Seven neutrons in the 0j15/2 shell with a Gaussian force: bounds on the lowest I = 43/2 level

Seven neutrons occupy one j = 15/2 orbit, a finite basis of 16 states. In MeV,
H = −2 n₀ − 1.66 n₂ − 1.09 n₄ − 0.54 n₆ − 0.12 n₈ + 0.23 n₁₀ + 0.64 n₁₂ + 1.48 n₁₄,
where n_J counts the pairs of angular momentum J = 0, 2, …, 14. The pair energies come, scaled and rounded, from an attraction ∝ exp(−r²/μ²) in even partial waves, and a repulsion half as strong in odd ones, with μ = 2 in units of the oscillator length. Bound E, the lowest of the nine levels with total spin I = 43/2.

Bounds are rounded outwards (lower ones down, upper ones up), and the certificate's collected terms down. Gaps and percentages come from the printed numbers.

⟨H⟩ depends only on the mean n_J ≥ 0, so minimizing it under any conditions that every state obeys bounds E from below. There are 7·6/2 = 21 pairs, so E ≥ 21·(−2) = −42. Written as a sum over pairs, I² fixes X = 6 n₂ + 20 n₄ + 42 n₆ + 72 n₈ + 110 n₁₀ + 156 n₁₂ + 210 n₁₄ at I(I + 1) + 7·5·j(j + 1) = 1935/4 + 8925/4 = 2715. These sum rules give 2.99, at n₀ = 113/14 and n₁₄ = 181/14.

The square of the rank-k multipole operator (k = 2, …, 15) can't be negative. Recoupled into pairs, it is G_k = 7 + 2 Σ R_k(J) n_J ≥ 0, with R_k(J) = −16{15/2 15/2 J; 15/2 15/2 k} (a 6j symbol). With v particles unpaired (the seniority), the quasi-spin Casimir gives n₀ = (7 − v)(11 − v)/32. The levels divide into 3 with v = 5 and 6 with v = 7, so n₀ ≤ 3/8.

Of these 15 inequalities the minimum violates eight. Each step imposes the violated one that raises the bound most. Only the closest runners-up are named, and bounds come from the unrounded minima.
1. G₃ = 7 − (881790 n₀ + 642694 n₂ + 194470 n₄ − 236642 n₆ − 400722 n₈ − 164970 n₁₀ + 294294 n₁₂ + 248430 n₁₄)/440895 is −16.4 there. Imposing G₃ ≥ 0 gives E ≥ 6.97, at n₀ ≈ 1.17, n₁₀ ≈ 8.23 and n₁₂ ≈ 11.60. In its place, n₀ ≤ 3/8 would give 4.74, G₇ (which was −14) would give 4.60 and G₁₅ (which was −9.1) would give 4.02.
2. G₉ ≈ 7 − 2 n₀ + 0.7563 n₂ − 0.2382 n₄ − 0.0643 n₆ + 0.1801 n₈ − 0.0682 n₁₀ − 0.5947 n₁₂ − 0.0539 n₁₄ is −2.80 there. Imposing G₉ ≥ 0 gives E ≥ 7.11, at n₀ ≈ 0.157, n₂ ≈ 1.18, n₁₀ ≈ 7.83 and n₁₂ ≈ 11.84. In its place, n₀ ≤ 3/8 would give 7.08, G₂ (which was −8.5) would give 7.05 and G₁₁ (which was −1.9) would give 7.05.
3. G₂ = 7 + (3570 n₀ + 3074 n₂ + 2010 n₄ + 602 n₆ − 798 n₈ − 1710 n₁₀ − 1526 n₁₂ + 490 n₁₄)/1785 is −8.28 there. Imposing G₂ ≥ 0 gives E ≥ 7.13, at n₀ ≈ 1.833, n₂ ≈ 0.6362, n₁₀ ≈ 9.121, n₁₂ ≈ 4.965 and n₁₄ ≈ 4.444. In its place, G₁₀ (which was −2.7) would give 7.12.
4. Imposing n₀ ≤ 3/8 gives E ≥ 7.31, at n₀ = 3/8, n₂ ≈ 2.29, n₁₀ ≈ 8.52, n₁₂ ≈ 5.51 and n₁₄ ≈ 4.31. In its place, G₁₁ (which was −2.4) would give 7.21.
5. G₁₀ = 7 + (1560090 n₀ − 747270 n₂ + 527850 n₄ − 449190 n₆ + 474810 n₈ − 515014 n₁₀ − 244902 n₁₂ − 12054 n₁₄)/780045 is −1.9 there. Imposing G₁₀ ≥ 0 gives E ≥ 7.37, at n₀ = 3/8, n₂ ≈ 2.12, n₈ ≈ 1.24, n₁₀ ≈ 6.55, n₁₂ ≈ 6.66 and n₁₄ ≈ 4.07.
Now all 15 hold, and G₉ is no longer tight. For a certificate, subtract the conditions with rounded multipliers, collect terms, and give all 21 pairs the lowest coefficient:
H ≥ H − 0.2528 G₃ − 0.02686 G₂ − 0.2292 (3/8 − n₀) − 0.0354 G₁₀ − 0.01431 (X − 2715)
≥ 36.5602 − 1.3898 n₀ − 1.3897 n₂ − 1.3189 n₄ − 1.2654 n₆ − 1.3897 n₈ − 1.3896 n₁₀ − 1.3896 n₁₂ − 1.3895 n₁₄
≥ 36.5602 − 21·1.3898 ≥ 7.37.
Leaving out one group at a time, the linear program falls to 4.90 without the odd-rank G_k, to 7.11 without the even-rank G_k and to 7.21 without seniority.

Trial states in this sector bound E from above. One of greatest G₂, with n_J ≈ 0.29, 0.88, 1.84, 1.96, 2.15, 2.57, 4.12, 7.19, gives E ≤ 8.52. The best I = 43/2 vector in 37 determinants (10 ms), with n_J ≈ 0.31, 1.19, 1.14, 1.58, 2.09, 3.54, 4.88, 6.27, gives E ≤ 8.29. The best vector's excess of 0.92 MeV over 7.37 comes from the certificate's terms (multiplier times value in the unrounded state), led by 0.2528·1.43 for G₃ (39%), 0.1244·1.58 for n₆ (21%), 0.0354·3.65 for G₁₀ (14%), 0.02686·4.70 for G₂ (14%) and 0.0709·1.14 for n₄ (9%).

For O of the form a†a†a† (T1) or a†a†a (T2), the three-body terms of O†O + OO† ≥ 0 cancel, which leaves 40 matrix conditions on the n_J, of size ≤ 8. Step 5 violates 20, above all T2 at rank 11/2. That one implies 130 n₀ + 12 n₂ + 132 n₄ − 16 n₆ + 80 n₈ − 35 n₁₀ − 29 n₁₂ + 17 n₁₄ ≥ 0, where step 5 has −180, and this cut alone gives 7.47. With all 40, a minimum (uncertified) has n_J ≈ 0.38, 1.50, 0.62, 0.61, 2.17, 4.61, 6.10, 5.01.
conditions | E ≥ | gap | time
sum rules | 2.99 | 152% | <1 ms
linear program | 7.37 | 26% | 2 ms
+ T1 | 7.55 | 21% | 30 ms
+ T2 | 7.88 | 12% | 50 ms
Gaps to the upper bound are shares of the 3.48 MeV spread of the pair energies. So 7.88 ≤ E ≤ 8.29 MeV, with the lower bound from the T2 row, whose own certificate isn't printed.

Nearby spins have these numbers of levels, two lower bounds and upper bound.
I | levels | linear program | + T1, T2 | E ≤
35/2 | 18 | 4.94 | 5.45 | 5.96
37/2 | 14 | 5.61 | 6.13 | 6.59
39/2 | 14 | 6.03 | 6.55 | 6.87
41/2 | 10 | 6.76 | 7.26 | 7.77
43/2 | 9 | 7.37 | 7.88 | 8.29
45/2 | 7 | 8.02 | 8.52 | 9.09
47/2 | 6 | 8.69 | 9.20 | 9.46
49/2 | 4 | 9.39 | 9.90 | 10.42
A further trial vector, of unrestricted spin, puts the ground state at or below 1.69. Run on all 31 possible spins, listed or not, the linear program leaves I ≤ 17/2 for it, the least bound among the rest being 1.74 at I = 19/2. Adding T1 and T2 leaves I ≤ 15/2, the least bound among the rest being 1.74 at I = 19/2, where only the linear program was run.